⁸³Nb in the g9/2–d5/2 shell model with a Gaussian force

⁸³Nb is modelled as one proton and two neutrons outside an inert ⁸⁰Zr core, in the finite basis of the orbits 0g9/2 and 1d5/2 at ε = 0 and 3 MeV. They interact only through the force v exp(−r₁₂²/b²), for oscillator orbitals of length b, with v = −36, −24, 12 and 60 MeV in triplet-even, singlet-even, triplet-odd and singlet-odd states. Bound the ground-state energy E, the lowest of 172 levels.

Bounds are rounded outwards (lower ones down, upper ones up). Gaps come from the printed numbers.

Diagonal elements of the interaction V, in MeV:
g9/2–g9/2, J = 0…9: −0.95, 1.08, −0.30, 0.16, −0.09, −0.16, 0.01, −0.53, 0.08, −2.03
g9/2–d5/2, J = 2…7: 0.79, −0.08, 0.02, −0.54, −0.14, −2.00 (T = 0) and −0.60, −0.01, −0.15, 0.09, −0.02, 0.37 (T = 1)
d5/2–d5/2, J = 0…5: −1.00, 0.27, −0.21, −0.40, −0.003, −1.67
Between J = 0 pairs in g9/2, d5/2, V ≈ [−0.95, −0.37; −0.37, −1.00].

Average over all determinants of protons (g9/2)¹, neutrons (g9/2)². Pair counts times means of the unrounded V, isospin 0 then 1, are 1.1·(−0.798) + 1.9·(−0.039) for g9/2–g9/2. With Σε = 0, this centroid gives E ≤ −0.95.

H is the sum over 3 pairs of V + (ε₁ + ε₂)/2, whose lowest eigenvalues, with their (J, T), are at least −2.029 (9, 0), −1.082 (7, 0), −1.000 (0, 1) and −0.343 (2, 1). So E ≥ 3·(−2.029) ≥ −6.09.

Minimizing ⟨H⟩ over two-body density matrices that obey necessary conditions gives a lower bound. Coupled to good angular momentum, the matrix has 44 entries, with ⟨T²⟩ ≥ 3/4. D, Q and G require ⟨O†O⟩ ≥ 0 for O = aa, a†a† and a†a, and T1 and T2 require ⟨O†O + OO†⟩ ≥ 0 for a†a†a† and a†a†a, in blocks labelled by the rank and isospin of O. Where a row's optimum clearly violates a block not yet imposed, one is named.
conditions | blocks, largest size | E ≥ | gap | violated eigenvalue | time
D | 16, 3 | −4.55 | 83% | G(1, 1): −0.023 | 20 ms
DQ | 32, 3 | −4.55 | 83% | G(1, 1): −0.023 | 40 ms
DG | 36, 4 | −4.20 | 65% | T2(9/2, 1/2): −0.071 | 50 ms
DQG | 52, 4 | −4.20 | 65% | T2(9/2, 1/2): −0.071 | 60 ms
+T1 | 76, 16 | −4.20 | 65% | T2(9/2, 1/2): −0.071 | 0.2 s
+T2 | 103, 50 | −3.55 | 32% | – | 0.6 s
From above, Hartree–Fock (0.1 s) gives −2.92 and diagonalization (172 states, 10 ms) gives −2.92. So −3.55 ≤ E ≤ −2.92 MeV, with the lower bound from the +T2 row, whose own certificate isn't printed. Gaps to that upper bound are shares of 1.97 MeV, the trial state's gain below the centroid.

In the trial state, the DQG certificate's squares make up its gap of 1.28 MeV (G 74%, D 26%). Of its 20 G blocks, this matters most. Listed, from unrounded values, are the lowest eigenvalue at the DQ optimum, the MeV lost if the block is dropped, its squares' value in the trial state, and the main transitions in its leading square.
block | eigenvalue | loss | value | transitions
(1, 1) | −0.02 | 0.31 | 0.71 | 67% g9/2→g9/2, 33% d5/2→d5/2

The orbits' occupations (uncertified), and the number of pairs in the fullest J = 0 isotriplet, with I the total spin:
optimum | g9/2 | d5/2 | pairs | ⟨I²⟩
DQ | 2.98 | 0.02 | 1.50 | 61.1
DQG | 2.98 | 0.02 | 1.50 | 49.3
+T1 | 2.98 | 0.02 | 1.50 | 49.3
+T2 | 2.99 | 0.01 | 0.62 | 122.3
Hartree–Fock | 3.00 | 0 | 0 | 168.8
diagonalization | 3.00 | 0 | 0 | 168.8

The lowest level of each of these spins, with the same H, has these two lower bounds and upper bound:
I | DQG | +T2 | E ≤
1/2 | −3.02 | −2.93 | −0.44
3/2 | −3.09 | −2.99 | −0.18
5/2 | −3.22 | −3.07 | −1.17
7/2 | −3.40 | −3.17 | −0.85
9/2 | −3.62 | −3.31 | −2.62
11/2 | −3.90 | −3.42 | −2.25
13/2 | −4.20 | −3.45 | −2.28
These figures can't order I = 1/2, 3/2, 5/2, 7/2, 11/2 or 13/2 against I = 9/2.